Raising a lower bound a few operators at a time: 6 electrons in 5 orbitals of cyanic acid with its O–C bond stretched to 2.45 Å

Cyanic acid (CHNO, SMILES OC#N), with its O–C bond stretched from 1.28 to 2.45 Å. Bond lengths in Å: C–N 1.14. We keep 6 electrons in 5 localized RHF/cc-pVDZ orbitals, and freeze the other 16. Filled in the mean field: 1 = σ(O–C), 2 = sp(N), 3 = π(C–N). Empty: 4 = σ*(O–C), 5 = π*(C–N).

Let a_p and b_p remove an up and a down electron from orbital p, and E_pq = a_p†a_q + b_p†b_q. Then H = Σ h_pq E_pq + ½ Σ (pq|rs) (E_pq E_rs − δ_qr E_ps) is defined by these rounded integrals, with h_pq = h_qp and (pq|rs) = (qp|rs) = (rs|pq). Any others are set to zero. That can drop small repulsion integrals. With that and the rounding, this H is only a model of the active space. Energies are in millihartree.
h11 = −2051, h22 = −2740, h33 = −2564, h44 = −1823, h55 = −2212, h12 = 87, h14 = 357, h24 = 104, h35 = 179
(11|11) = 485, (11|22) = 216, (11|33) = 312, (11|44) = 484, (11|55) = 350, (22|22) = 751, (22|33) = 484, (22|44) = 216, (22|55) = 495, (33|33) = 539, (33|44) = 287, (33|55) = 531, (44|44) = 547, (44|55) = 319, (55|55) = 557
(12|12) = 5, (13|13) = 16, (14|14) = 203, (15|15) = 32, (23|23) = 41, (24|24) = 19, (25|25) = 58, (34|34) = 9, (35|35) = 152, (45|45) = 20
(11|12) = 2, (11|14) = −29, (11|24) = 33, (11|35) = 86, (22|12) = −18, (22|14) = −57, (22|24) = −82, (22|35) = −168, (33|12) = −22, (33|14) = −110, (33|24) = −30, (33|35) = −40, (44|12) = 14, (44|14) = 64, (44|24) = 42, (44|35) = 66, (55|12) = −24, (55|14) = −130, (55|24) = −29, (55|35) = −20
(12|14) = 28, (12|24) = 5, (12|35) = −2, (13|15) = 21, (13|23) = −4, (13|25) = −4, (13|34) = −11, (13|45) = −17, (14|24) = 21, (14|35) = −43, (15|25) = −14, (15|34) = −15, (15|45) = −24, (23|25) = −45, (23|45) = 4, (24|35) = 31, (25|34) = 6, (25|45) = 4, (34|45) = 12

E₀ is the lowest energy of this finite-basis H for N↑ = 3 up and N↓ = 3 down electrons. Write u_p = a_p†a_p and d_p = b_p†b_p for the occupations. ⟨H⟩ is linear in the moments, the expectation values of normal-ordered products, which make up the reduced density matrices (RDMs). As H is real, we can take the state to be real, so that a product and its adjoint have the same moment. We also average every state over exchanging up and down, so that ⟨d1⟩ = ⟨u1⟩ and so on. Minimizing ⟨H⟩ over all values of the moments that meet a chosen set of necessary conditions is a semidefinite program, and gives a lower bound (the variational 2-RDM method, or bootstrap).

The N-representability conditions that we impose are:
- Sum rules: ⟨(N↑ − 3)X⟩ = ⟨(N↓ − 3)X⟩ = 0, where X is 1, a_p†a_q or b_p†b_q.
- Box bounds: a product of occupations has a moment between 0 and 1, and any other moment is within ±0.5.
- ⟨A†A⟩ ≥ 0 for each single operator A that is a product of one or two creators or annihilators.
- The square O†O has ⟨O†O⟩ ≥ 0 for every real combination O of the operators in a chosen basis, so that their moment matrix ⟨A†B⟩ is positive semidefinite. It has a block for each way of changing N↑ and N↓, up to exchanging them: a†a (with b†b and 1), a†b, aa, ba, a†a†, a†b†, a and a†. Complete blocks give the P (pair), Q (hole pair) and G (particle–hole) conditions.

This H is small enough to diagonalize, so we do that first. To make a trial state, we take the main kets of the exact lowest state, and optimize and round their amplitudes. This trial state, which we don't normalize, gives an upper bound. In its kets, pq creates the singlet pair a_p†b_q† + a_q†b_p†, and pp creates a_p†b_p†.
ψ = 100|11 22 33⟩ − 44|22 33 44⟩ − 17|11 22 55⟩ + 9|14 22 33⟩ + 8|22 44 55⟩ − 7|13 22 45⟩ + 6|12 33 44⟩ − 4|11 33 55⟩ − 3|11 24 35⟩ + 2|11 22 35⟩ − 2|14 22 55⟩ − 2|22 35 44⟩ + 2|33 44 55⟩ + |11 24 33⟩ − |11 33 44⟩ − |12 33 55⟩ − |14 22 35⟩ + |15 23 44⟩ − |22 33 55⟩
Its energy is U ≈ −9141.451, and its correlation energy, counted from its first ket, is 130. The orbitals hold 1.65, 1.99, 1.93, 0.36 and 0.08 electrons, each rounded separately. By the gap we mean U minus the lower bound, and by a gain or loss a rise or fall of the lower bound. We also solve with complete blocks beforehand, and use that bound and E₀ to judge our progress and decide when to stop.

We start with these operators in the basis:
Complete blocks: a†a, a†b, ba, a†a†
The bound is then −9157.28.

At each step we look for single operators or small groups that would rule out the current minimizer, and shortlist them, mainly by cheap estimates that use ψ. We try each candidate by solving again, and keep the one that raises the bound most per operator. Those that we show or work through are picked afterwards: the winner, and a sample that favours large gains and violations. Choices are made before rounding, and ties or very near ties are broken arbitrarily. Gains, losses and computed bounds follow from the rounded gaps, so a very small gain or loss shows as zero. Moments, matrix entries, weights and other diagnostics are each rounded from unrounded values, so they can disagree in the last digits, or show as zero when small. Numbers are computed in floating point unless they are called proved. Proved bounds are rounded outwards, and the windows between them come from the printed numbers, as do percentages. By the minimizer we mean the optimal moments, taken near their analytic centre if they aren't unique.

The dual solution is a certificate: it writes ⟨H⟩ as the bound plus nonnegative terms, such as weighted squares. A term's slack is its value in ψ, so the slacks add up to the gap and show where the bound, or ψ, falls short. In a tight certificate, an operator's square can therefore have a large weight only if the operator nearly annihilates ψ. A certificate's split into squares isn't unique, so squares that we quote in different places can come from different splits. If a square averages to −v at the minimizer, forcing it up to zero should raise the bound by about kv²/2, where k is its stiffness. A new operator often gains more than that, since it allows other squares too. One extra solve gives the stiffness of every square: 1/k = gᵀ(∇²Φ)⁻¹g, where g is the gradient of that average with respect to the independent moments, and Φ = −μ Σ log det is the interior-point solver's barrier, summed over the blocks and scalar inequalities, at the central path's point with μ = gap/200.

Step 1. The gap is 15.83. We try 12 candidates, and show 8.
Slack in each block or other part of the certificate, leaving out any that rounds to zero: single operators 0.9, a†a 10.0, a†b 2.9, ba 1.5, a†a† 0.5.
Terms with most slack, taking at most one from each block: the square of u1 + d1 + 0.95 u4 − 2.76 + … with weight 286 has 2.9; the square of b5a5 + 0.23 b4a4 + 0.22 b3a3 + 0.16 b1a1 + … with weight 167 has 1.4; the square of a5†b5 + 0.47 a2†b1 − 0.33 a2†b4 − 0.3 a3†b5 + … with weight 172 has 1.2.
(a) The minimizer has ⟨u3d3⟩ = 0.843 (0.95 in ψ), ⟨u2⟩ = 0.978, ⟨u3⟩ = 0.921, ⟨u5⟩ = 0.05, ⟨u2d2⟩ = 0.96, ⟨u5d5⟩ = 0.05, ⟨a2†b2†b3a3⟩ = −0.017, ⟨a2†b2†b5a5⟩ = −0.08 and ⟨a3†b3†b5a5⟩ = −0.17. For O = a3†b3† + 0.7 a2†b2† + 0.2 a5†b5†,
⟨O†O⟩ = [1 − 2⟨u3⟩ + ⟨u3d3⟩] + 0.49[1 − 2⟨u2⟩ + ⟨u2d2⟩] + 0.04[1 − 2⟨u5⟩ + ⟨u5d5⟩] + 1.4⟨a2†b2†b3a3⟩ + 0.4⟨a3†b3†b5a5⟩ + 0.28⟨a2†b2†b5a5⟩ = 0.001 + 0.002 + 0.038 − 0.024 − 0.068 − 0.022 = −0.073, against 0.0003 in ψ.
Adding a2†b2†, a3†b3† and a5†b5† would give the enlarged matrix the lowest eigenvalue −0.051, whose eigenvector's square has stiffness 2000, which suggests a gain of 2.6. They gain 4.39.
(b) The minimizer has ⟨u3d3⟩ = 0.84 (0.95 in ψ) and ⟨a2†b2†b3a3⟩ = −0.017 (0.007 in ψ; coefficient 82 in ⟨H⟩, counting every term with this moment). For A = a2†b2† and B = a3†b3†,
⟨A†A⟩ = 1 − 2⟨u2⟩ + ⟨u2d2⟩ = 0
⟨A†B⟩ = ⟨a2†b2†b3a3⟩ = −0.017, ⟨B†B⟩ = 1 − 2⟨u3⟩ + ⟨u3d3⟩ = 0
So O = A + B has ⟨O†O⟩ = −0.034, against 0.043 in ψ.
Adding a2†b2† and a3†b3† would give eigenvalue −0.017 and stiffness 1800, so we expect 0.26. They gain 0.34.
(c) For O = a3†b3† + 0.2 a5†b5†,
⟨O†O⟩ = [1 − 2⟨u3⟩ + ⟨u3d3⟩] + 0.04[1 − 2⟨u5⟩ + ⟨u5d5⟩] + 0.4⟨a3†b3†b5a5⟩ = 0.001 + 0.038 − 0.068 = −0.029, against 0.0010 in ψ.
Adding a3†b3† and a5†b5† would give eigenvalue −0.031 and stiffness 14000, so we expect 6.7. They gain 1.93.
Gains from other candidates: a1†b1† and a1†b4† → 0.80; a1†b1†, a2†b2† and a4†b4† → 1.55; a1†b4† and a2†b2† → 0.14; a2†b2† and a4†b2† → 0.49; a2†b2† and a5†b5† → 1.09.
We keep a2†b2†, a3†b3† and a5†b5†. To see why a3†b3† and a5†b5† go together, note that a3†b3†|11 22 55⟩ = a5†b5†|11 22 33⟩. These kets have amplitudes −17 and 100 in ψ, so they cancel in a3†b3† + 0.17 a5†b5†. Its square averages to 0.00023 in ψ, against 0.028 for a3†b3† alone. The new certificate has a5†b5† in the square of a2†b2† + 0.99 a3†b3† + 0.24 a5†b5†, with weight 95, and its cross terms with a5†b5† supply 46 of the coefficient 304 of ⟨a3†b3†b5a5⟩ in ⟨H⟩.

Step 2. The gap is 11.44. We try 15 candidates, and show 9.
Slack by part: a†a 7.6, a†b 2.1, ba 1.0, a†a† 0.5, a†b† 0.2.
The minimizer has ⟨u3d3⟩ = 0.91 (0.95 in ψ). For A = a3†b3†, B = a2†b4† and C = a5†b5†,
⟨A†A⟩ = 1 − 2⟨u3⟩ + ⟨u3d3⟩ = 0.0317
⟨A†B⟩ = ⟨a2†b4†b3a3⟩ = 0.0089, ⟨B†B⟩ = 1 − ⟨u2⟩ − ⟨u4⟩ + ⟨u2d4⟩ = 0.012
⟨A†C⟩ = ⟨a3†b3†b5a5⟩ = −0.174, ⟨B†C⟩ = ⟨a2†b4†b5a5⟩ = −0.003, ⟨C†C⟩ = 1 − 2⟨u5⟩ + ⟨u5d5⟩ = 0.95
So O = A − 0.5B + 0.2C has ⟨O†O⟩ = −0.0052, against 0.0018 in ψ.
Adding a2†b4† would give eigenvalue −0.0059 and stiffness 7700, so we expect 0.13. It gains 0.41.
Other candidates:
add | lowest eigenvector of the enlarged matrix | eigenvalue −v | eigenvector's square in ψ | k | kv²/2 | gain
a1†b1†, a1†b4†, a4†b4† | 0.7 a1†b1† + 0.5 a3†b3† + 0.4 a2†b2† − 0.3 a1†b4† + … | −0.042 | 0.0020 | 690 | 0.61 | 2.19
a1†b1†, a4†b1†, a4†b4† | 0.7 a1†b1† + 0.5 a3†b3† + 0.4 a2†b2† − 0.3 a4†b1† + … | −0.042 | 0.0020 | 690 | 0.61 | 2.19
a1†b1†, a4†b4† | 0.7 a1†b1† + 0.5 a3†b3† + 0.4 a2†b2† + 0.3 a4†b4† + … | −0.038 | 0.0020 | 550 | 0.40 | 1.20
a2†b1† | 0.7 a2†b2† − 0.7 a3†b3† − 0.3 a2†b1† − 0.07 a5†b5† | −0.0019 | 0.00049 | 10000 | 0.02 | 0.08
a3†b5† | 0.8 a2†b2† − 0.4 a3†b5† − 0.4 a3†b3† + … | −0.0053 | 0.0015 | 28000 | 0.39 | 0.65
a4†b1† | 0.7 a4†b1† − 0.7 a3†b3† − 0.2 a2†b2† − 0.1 a5†b5† | −0.014 | 0.0047 | 880 | 0.09 | 0.11
a4†b2† | 0.7 a3†b3† + 0.5 a2†b2† − 0.5 a4†b2† + 0.2 a5†b5† | −0.0059 | 0.0011 | 7700 | 0.13 | 0.41
a4†b4† | 0.8 a2†b2† + 0.6 a3†b3† + 0.1 a5†b5† + 0.07 a4†b4† | −0.0037 | 0.0036 | 19000 | 0.13 | 0.34
We keep a1†b1†, a1†b4† and a4†b4†. Note that a1†b1†|22 33 44⟩ = a4†b4†|11 22 33⟩. These kets have amplitudes −44 and 100 in ψ, so they cancel in a1†b1† + 0.44 a4†b4†. Its square averages to 0.0003 in ψ, against 0.16 for a1†b1† alone. The new certificate has a4†b4† in the square of a1†b1† − 0.81 a1†b4† + 0.39 a4†b4† + 0.16 a2†b2† + …, with weight 90, and its cross terms with a4†b4† supply 71 of the coefficient 406 of ⟨a1†b1†b4a4⟩ in ⟨H⟩.

Step 3. The gap is 9.25. We try 12 candidates, and show 7.
(a) The minimizer has ⟨u2d3⟩ = 0.934 (0.958 in ψ). For A = a2†b3† and B = a3†b1†,
⟨A†A⟩ = 1 − ⟨u2⟩ − ⟨u3⟩ + ⟨u2d3⟩ = 0.0017
⟨A†B⟩ = ⟨a1†b3†b2a3⟩ = −0.0081, ⟨B†B⟩ = 1 − ⟨u1⟩ − ⟨u3⟩ + ⟨u1d3⟩ = 0.014
So O = A + 0.5B has ⟨O†O⟩ = −0.0029, against 0.0022 in ψ.
Adding a2†b3† and a3†b1† would give eigenvalue −0.0023 and stiffness 16000, so we expect 0.04. They gain 0.08, though neither helps alone.
(b) The minimizer has ⟨u2d2⟩ = 0.974 (0.989 in ψ) and ⟨a2†b2†b5a3⟩ = 0.008 (0.001 in ψ; coefficient −180 in ⟨H⟩). For A = a2†b2†, B = a3†b5† and C = a3†b3†,
⟨A†A⟩ = 1 − 2⟨u2⟩ + ⟨u2d2⟩ = 0.0034
⟨A†B⟩ = ⟨a2†b2†b5a3⟩ = 0.0084, ⟨B†B⟩ = 1 − ⟨u3⟩ − ⟨u5⟩ + ⟨u3d5⟩ = 0.013
⟨A†C⟩ = ⟨a2†b2†b3a3⟩ = 0.0102, ⟨B†C⟩ = −⟨a3†a5⟩ + ⟨d3a3†a5⟩ = 0.002, ⟨C†C⟩ = 1 − 2⟨u3⟩ + ⟨u3d3⟩ = 0.032
So O = A − 0.5B − 0.3C has ⟨O†O⟩ = −0.0044, against 0.0020 in ψ.
Adding a3†b5† would give eigenvalue −0.0061 and stiffness 14000, so we expect 0.26. It gains 0.50.
(c) The minimizer has ⟨u4⟩ = 0.198 (0.178 in ψ) and ⟨a1†b4†b1a4⟩ = −0.006 (0.006 in ψ; coefficient 406 in ⟨H⟩). For A = a1†b4†, B = a4†b1† and C = a1†b1†,
⟨A†A⟩ = 1 − ⟨u1⟩ − ⟨u4⟩ + ⟨u1d4⟩ = 0.008
⟨A†B⟩ = ⟨a1†b4†b1a4⟩ = −0.006, ⟨B†B⟩ = 1 − ⟨u1⟩ − ⟨u4⟩ + ⟨u1d4⟩ = 0.008
⟨A†C⟩ = −⟨a1†a4⟩ + ⟨d1a1†a4⟩ = 0.029, ⟨B†C⟩ = −⟨a1†a4⟩ + ⟨d1a1†a4⟩ = 0.029, ⟨C†C⟩ = 1 − 2⟨u1⟩ + ⟨u1d1⟩ = 0.16
So O = A + B − 0.3C has ⟨O†O⟩ = −0.016, against 0.0054 in ψ.
Adding a4†b1† would give eigenvalue −0.0086 and stiffness 6900, so we expect 0.26. It gains 0.42.
Gains from other candidates: a1†b2† → 0.16; a1†b3†, a2†b3† and a3†b2† → 0.30; a1†b3† and a3†b2† → 0.08; a2†b3†, a3†b1† and a3†b2† → 0.30.
We keep a3†b5†, which puts a pair into π(C–N) and π*(C–N). Since a3†b5† puts an electron into the nearly full π(C–N), it nearly annihilates ψ, and its square averages to only 0.0050 there. The new certificate has a3†b5† in the square of a2†b2† − 0.4 a1†b1† + 0.39 a1†b4† − 0.33 a3†b5† + …, with weight 147, and its cross terms with a3†b5† supply −97 of the coefficient −180 of ⟨a2†b2†b5a3⟩ in ⟨H⟩.

Step 4. The gap is 8.75. We try 12 candidates, and show 7.
Terms with most slack: the square of u4 + d4 + 0.99 u1 − 2.52 + … with weight 210 has 1.5; the square of a5†b5 + 0.62 a2†b1 − 0.58 a3†b5 − 0.31 a2†b4 + … with weight 109 has 0.7; the square of a1†a4† − 0.18 a3†a5† + 0.11 a2†a4† − 0.08 a1†a2† with weight 137 has 0.5.
(a) The minimizer has ⟨u4⟩ = 0.198 (0.178 in ψ) and ⟨a1†b4†b1a4⟩ = −0.006 (0.006 in ψ; coefficient 406 in ⟨H⟩). For A = a1†b4†, B = a4†b1† and C = a1†b1†,
⟨A†A⟩ = 1 − ⟨u1⟩ − ⟨u4⟩ + ⟨u1d4⟩ = 0.009
⟨A†B⟩ = ⟨a1†b4†b1a4⟩ = −0.006, ⟨B†B⟩ = 1 − ⟨u1⟩ − ⟨u4⟩ + ⟨u1d4⟩ = 0.009
⟨A†C⟩ = −⟨a1†a4⟩ + ⟨d1a1†a4⟩ = 0.030, ⟨B†C⟩ = −⟨a1†a4⟩ + ⟨d1a1†a4⟩ = 0.030, ⟨C†C⟩ = 1 − 2⟨u1⟩ + ⟨u1d1⟩ = 0.16
So O = A + B − 0.3C has ⟨O†O⟩ = −0.016, against 0.0054 in ψ.
Adding a4†b1† would give eigenvalue −0.0089 and stiffness 8000, so we expect 0.32. It gains 0.56.
(b) The minimizer has ⟨u3d3⟩ = 0.927 (0.954 in ψ) and ⟨d2a2†a4⟩ = 0.014 (0.002 in ψ; coefficient −328 in ⟨H⟩). For A = a3†b3†, B = a2†b2†, C = a4†b2† and D = a5†b5†,
⟨A†A⟩ = 1 − 2⟨u3⟩ + ⟨u3d3⟩ = 0.0310
⟨A†B⟩ = ⟨a2†b2†b3a3⟩ = 0.0097, ⟨B†B⟩ = 1 − 2⟨u2⟩ + ⟨u2d2⟩ = 0.0042
⟨A†C⟩ = ⟨a2†b4†b3a3⟩ = 0.0032, ⟨B†C⟩ = −⟨a2†a4⟩ + ⟨d2a2†a4⟩ = 0.0028, ⟨C†C⟩ = 1 − ⟨u2⟩ − ⟨u4⟩ + ⟨u2d4⟩ = 0.0077
⟨A†D⟩ = ⟨a3†b3†b5a5⟩ = −0.1708, ⟨B†D⟩ = ⟨a2†b2†b5a5⟩ = −0.0570, ⟨C†D⟩ = ⟨a2†b4†b5a5⟩ = −0.0018, ⟨D†D⟩ = 1 − 2⟨u5⟩ + ⟨u5d5⟩ = 0.954
So O = A + 0.9B − 0.6C + 0.23D has ⟨O†O⟩ = −0.0034, against 0.0018 in ψ.
Adding a4†b2† would give eigenvalue −0.0020 and stiffness 25000, so we expect 0.05. It gains 0.17.
Gains from other candidates: a1†b2† → 0.19; a2†b1† → 0.18; a2†b3† and a3†b1† → 0.13; a2†b3† and a3†b2† → 0.01; a2†b4† → 0.24.
We keep a4†b1†, which puts a pair into σ(O–C) and σ*(O–C).

Step 5. The gap is 8.19. We try 11 candidates, and show 5.
Slack by part: a†a 4.8, a†b 1.7, ba 0.3, a†a† 0.6, a†b† 0.8.
(a) The minimizer has ⟨u2d2⟩ = 0.978 (0.989 in ψ) and ⟨a1†a2⟩ = −0.025 (−0.020 in ψ; coefficient 348 in ⟨H⟩). For A = a2†b2†, B = a2†b1† and C = a5†b5†,
⟨A†A⟩ = 1 − 2⟨u2⟩ + ⟨u2d2⟩ = 0.0041
⟨A†B⟩ = −⟨a1†a2⟩ + ⟨d2a1†a2⟩ = 0.0028, ⟨B†B⟩ = 1 − ⟨u1⟩ − ⟨u2⟩ + ⟨u1d2⟩ = 0.007
⟨A†C⟩ = ⟨a2†b2†b5a5⟩ = −0.057, ⟨B†C⟩ = ⟨a1†b2†b5a5⟩ = 0.026, ⟨C†C⟩ = 1 − 2⟨u5⟩ + ⟨u5d5⟩ = 0.95
So O = A − 0.5B + 0.07C has ⟨O†O⟩ = −0.0021, against 0.0010 in ψ.
Adding a2†b1† would give eigenvalue −0.0041 and stiffness 9000, so we expect 0.08. It gains 0.18.
(b) The minimizer has ⟨u4⟩ = 0.192 (0.178 in ψ) and ⟨a1†a4⟩ = 0.032 (0.040 in ψ; coefficient 1428 in ⟨H⟩). For A = a1†b4†, B = a4†b1†, C = a4†b2† and D = a1†b1†,
⟨A†A⟩ = 1 − ⟨u1⟩ − ⟨u4⟩ + ⟨u1d4⟩ = 0.0061
⟨A†B⟩ = ⟨a1†b4†b1a4⟩ = 0.0048, ⟨B†B⟩ = 1 − ⟨u1⟩ − ⟨u4⟩ + ⟨u1d4⟩ = 0.0061
⟨A†C⟩ = ⟨a1†b4†b2a4⟩ = −0.0025, ⟨B†C⟩ = −⟨a1†a2⟩ + ⟨d4a1†a2⟩ = −0.0018, ⟨C†C⟩ = 1 − ⟨u2⟩ − ⟨u4⟩ + ⟨u2d4⟩ = 0.0074
⟨A†D⟩ = −⟨a1†a4⟩ + ⟨d1a1†a4⟩ = 0.0288, ⟨B†D⟩ = −⟨a1†a4⟩ + ⟨d1a1†a4⟩ = 0.0288, ⟨C†D⟩ = ⟨a1†b1†b4a2⟩ = 0.0092, ⟨D†D⟩ = 1 − 2⟨u1⟩ + ⟨u1d1⟩ = 0.161
So O = A + 0.9B + 0.8C − 0.4D has ⟨O†O⟩ = −0.0061, against 0.0011 in ψ.
Adding a4†b2† would give eigenvalue −0.0039 and stiffness 19000, so we expect 0.14. It gains 0.40.
Gains from other candidates: a1†b2† → 0.21; a2†b3†, a3†b1† and a3†b2† → 0.28; a2†b4† → 0.43.
We keep a2†b4†, which puts a pair into sp(N) and σ*(O–C). Since a2†b4† puts an electron into the nearly full sp(N), it nearly annihilates ψ, and its square averages to only 0.0028 there. The new certificate has a2†b4† in the square of a2†b2† − 0.5 a4†b1† − 0.45 a1†b4† − 0.33 a2†b4† + …, with weight 144, and its cross terms with a2†b4† supply 43 of the coefficient 56 of ⟨d4a1†a2⟩ in ⟨H⟩.

Step 6. The gap is 7.76. We try 10 candidates, and show 6.
(a) The minimizer has ⟨u2d2⟩ = 0.978 (0.989 in ψ) and ⟨a1†a2⟩ = −0.025 (−0.020 in ψ; coefficient 348 in ⟨H⟩). For A = a2†b2†, B = a2†b1† and C = a5†b5†,
⟨A†A⟩ = 1 − 2⟨u2⟩ + ⟨u2d2⟩ = 0.0042
⟨A†B⟩ = −⟨a1†a2⟩ + ⟨d2a1†a2⟩ = 0.0036, ⟨B†B⟩ = 1 − ⟨u1⟩ − ⟨u2⟩ + ⟨u1d2⟩ = 0.007
⟨A†C⟩ = ⟨a2†b2†b5a5⟩ = −0.057, ⟨B†C⟩ = ⟨a1†b2†b5a5⟩ = 0.024, ⟨C†C⟩ = 1 − 2⟨u5⟩ + ⟨u5d5⟩ = 0.96
So O = A − 0.6B + 0.07C has ⟨O†O⟩ = −0.0029, against 0.0012 in ψ.
Adding a2†b1† would give eigenvalue −0.0046 and stiffness 12000, so we expect 0.13. It gains 0.18.
(b) The minimizer has ⟨u2d2⟩ = 0.978 (0.989 in ψ) and ⟨a1†a2⟩ = −0.025 (−0.020 in ψ; coefficient 348 in ⟨H⟩). For A = a2†b2†, B = a1†b2† and C = a5†b5†,
⟨A†A⟩ = 1 − 2⟨u2⟩ + ⟨u2d2⟩ = 0.0042
⟨A†B⟩ = −⟨a1†a2⟩ + ⟨d2a1†a2⟩ = 0.0036, ⟨B†B⟩ = 1 − ⟨u1⟩ − ⟨u2⟩ + ⟨u1d2⟩ = 0.007
⟨A†C⟩ = ⟨a2†b2†b5a5⟩ = −0.057, ⟨B†C⟩ = ⟨a1†b2†b5a5⟩ = 0.024, ⟨C†C⟩ = 1 − 2⟨u5⟩ + ⟨u5d5⟩ = 0.96
So O = A − 0.6B + 0.07C has ⟨O†O⟩ = −0.0029, against 0.0012 in ψ.
Adding a1†b2† would give eigenvalue −0.0042 and stiffness 11000, so we expect 0.10. It gains 0.16.
Gains from other candidates: a1†b3† and a2†b3† → 0.01; a1†b3† and a3†b2† → 0.09; a2†b3† and a3†b1† → 0.09; a2†b3†, a3†b1† and a3†b2† → 0.28.
We keep a2†b1†, which puts a pair into σ(O–C) and sp(N).

Step 7. The gap is 7.58. We try 9 candidates, and show 6.
Gains from some candidates: a1†b2† → 0.03; a1†b3†, a2†b3† and a3†b2† → 0.31; a1†b3† and a3†b2† → 0.16; a2†b3†, a3†b1† and a3†b2† → 0.31; a4†b2† → 0.03; a5†b3† → 0.01.
A larger group can help where its members can't. So when progress is slow, we may also add many of a block's operators at once, and repeatedly drop those that the certificate needs least. Of the groups along the way that are small enough for one step (never over 14) and keep over 15% of the gain that the pruning starts with, we take the one that gains most per operator. Blocks that are hardly violated or lack fewer than four operators are left out. A dash means that the operators added gain too little to be worth pruning, or that pruning left no such group.
block | lowest eigenvalue if complete | missing operators | gain from all | group left by pruning | its gain | per operator
a†b† | −0.013 | 15 | 1.25 | a1†b3†, a3†b2†, a5†b2† | 0.42 | 0.14
We keep a1†b3†, a3†b2† and a5†b2†.

With 13 operators added, the bound is −9148.61 and the gap is 7.16. We stop here, because little is left to gain in this way.

To judge what completing one block would gain, we can add up kv²/2 over the negative eigenvectors that it would have at the last minimizer:
block | lowest eigenvalue | Σ kv²/2 | gain
aa | 0.0039 | 0 | 0.00
a†b† | −0.0084 | 0.32 | 0.83
Completing every block, which gives all of P, Q and G, would leave a gap of 6.33. Adding the T1 and T2 conditions as well, ⟨O†O + OO†⟩ ≥ 0 for every cubic O, would leave 0.972.

To see which of the first 6 choices still matter, we take each out of the final basis in turn:
operators | gain when added | loss if removed now
a2†b2†, a3†b3†, a5†b5† | 4.39 | 5.20
a1†b1†, a1†b4†, a4†b4† | 2.19 | 2.42
a3†b5† | 0.50 | 0.76
a4†b1† | 0.56 | 0.69
a2†b4† | 0.43 | 0.46
a2†b1† | 0.18 | 0.29

Call an orbital full if it holds over 1.5 electrons in ψ, empty if under 0.5, and otherwise half-full. This is what the bound loses when a whole class of operators is taken out of the basis, leaving aside the constant and any linear operators:
takes electrons from | puts them into | operators | loss
full | full | 27 | 116.7
empty | full | 18 | 141.4
full | empty | 18 | 89.7
empty | empty | 12 | 21.50
full, full | – | 9 | 1.24
empty, full | – | 12 | 0.68
empty, empty | – | 4 | 1.24
– | full, full | 9 | 8.07
– | empty, full | 11 | 2.69
– | empty, empty | 3 | 4.72

The sum-of-squares certificate for the conditions that we chose, rounded to rational numbers and verified in exact arithmetic, proves E₀ ≥ −9148.62. These are some of its main squares:
weight | operator | slack
276 | a3†a5 + 0.55 b3†b5 + 0.55 d1 − 1.43 + … | 0.7
193 | b3†b5 + 0.35 u1 + 0.35 d1 − 0.92 + … | 0.3
111 | b4a4 + 0.41 b1a1 + 0.24 b4a1 + 0.24 b1a4 + … | 0.1
106 | u4 + 0.94 b1†b4 + 0.91 d4 − 1.26 + … | 0.6
98 | a1†b1† + 0.46 a4†b4† + 0.24 a2†b1† + 0.1 a3†b3† + … | 0.1
38 | a1†b4 + 0.81 a1†b1 + 0.78 a2†b4 + 0.45 a2†b1 + … | 0.2
Note that b4a4|22 33 44⟩ = b1a1|11 22 33⟩. These kets have amplitudes −44 and 100 in ψ, so they cancel in b4a4 + 0.44 b1a1. Its square averages to 0.0068 in ψ, against 0.16 for b4a4 alone.

With the trial state, we have proved −9148.62 ≤ E₀ ≤ −9141.45, a window of 7.17, or 5.5% of ψ's correlation energy. Our earlier diagonalization gave E₀ ≈ −9142.33, so the lower bound is off by 6.29 and the upper by 0.88.